Completing the square for a Hulthén potential with exponential terms

(a) A particle in three dimensions has H = −∇² + V with V = −6/(e^r − 1) + 6e^(−r) − 2e^(−2r) (ħ²/2m = 1). E₀ is its lowest energy. Bound E₀ from below by factorizing H, and from above by a trial state.
(b) As in (a), with V = −10/(e^r − 1) + 6e^(−r) − 2e^(−2r).

Bounds are rounded outwards (lower ones down, upper ones up). Gaps, and the percentages by which bounds miss, come from the rounded numbers as printed.

(a) The ground state has no node, so work among s states. On u = rψ, with u(0) = 0, H acts as −u″ + Vu. Put z = 1 − e^(−r) ∈ (0, 1), so that z′ = 1 − z and V = −6/z + 10 − 2z − 2z².

For real W(r), integrating ‖u′ + Wu‖² by parts gives H = A†A + U, with A = d/dr + W and U = V + W′ − W² (it is enough to treat u that vanish near r = 0). As A†A ≥ 0, E₀ ≥ inf U, and a number lies under U if the difference can be written with no negative term.

With W = a/z + b, U = −(a² + a)/z² + (−2ab + a − 6)/z + 10 − b² − 2z − 2z², and inf U is largest near a = −0.912 and b = 3.10. For W = 37/12 − 11/(12z),
  W′ = 11/(12z²) − 11/(12z) and W² = 121/(144z²) − 407/(72z) + 1369/144
  U = 11/(144z²) − 91/(72z) + 71/144 − 2z − 2z²
  z²(U + 241/48) = 11/144 − 91z/72 + 397z²/72 − 2z³ − 2z⁴ = (z − 1/8)²[(1 − z)(9/2 + 2z) + 109/288] + (1/24)(z − 1/16)² ≥ 0
so E₀ ≥ −241/48 > −5.021.

Upper bound. The mean energy of any trial state is at least E₀. The state u = z e^(−ar) has ⟨zⁿ⁺¹⟩/⟨zⁿ⟩ = (n + 3)/(2a + n + 3), and kinetic energy a(a + 1). So ⟨H⟩ = a(a + 1) − 6(a + 1) + 10 − 6/(2a + 3) − 12/((a + 2)(2a + 3)), which has a minimum near a = 2.31, and a = 7/3 gives E₀ ≤ 70/9 − 20 + 10 − 18/23 − 108/299 = −9058/2691 < −3.366.

So −5.021 ≤ E₀ ≤ −3.366, a gap of 49% of the binding energy. Numerically (uncertified) E₀ ≈ −3.3769. On the same scale the lower bound misses it by 49%, and the upper by 0.32%. In the numerical state, ⟨A†A⟩ makes up 2% of E₀ + 241/48 and ⟨U + 241/48⟩ the other 98%.

(b) Put z = 1 − e^(−r) ∈ (0, 1), so that z′ = 1 − z and V = −10/z + 14 − 2z − 2z².

With W = a/z + b, U = −(a² + a)/z² + (−2ab + a − 10)/z + 14 − b² − 2z − 2z², and inf U is largest near a = −0.965 and b = 5.27. For W = 21/4 − 19/(20z),
  W′ = 19/(20z²) − 19/(20z) and W² = 361/(400z²) − 399/(40z) + 441/16
  U = 19/(400z²) − 39/(40z) − 217/16 − 2z − 2z²
  z²(U + 94/5) = 19/400 − 39z/40 + 419z²/80 − 2z³ − 2z⁴ = (z − 1/10)²[(1 − z)(22/5 + 2z) + 61/175] + (81/2800)(z − 1/45)² ≥ 0
so E₀ ≥ −94/5 = −18.8.

Upper bound. The state u = z e^(−ar) has ⟨zⁿ⁺¹⟩/⟨zⁿ⟩ = (n + 3)/(2a + n + 3), and kinetic energy a(a + 1). So ⟨H⟩ = a(a + 1) − 10(a + 1) + 14 − 6/(2a + 3) − 12/((a + 2)(2a + 3)), which has a minimum near a = 4.43, and a = 9/2 gives E₀ ≤ 99/4 − 55 + 14 − 1/2 − 2/13 = −879/52 < −16.9038.

So −18.8000 ≤ E₀ ≤ −16.9038, a gap of 11% of the binding energy. Numerically (uncertified) E₀ ≈ −16.90982. On the same scale the lower bound misses it by 11%, and the upper by 0.036%. In the numerical state, ⟨A†A⟩ makes up 3% of E₀ + 94/5 and ⟨U + 94/5⟩ the other 97%.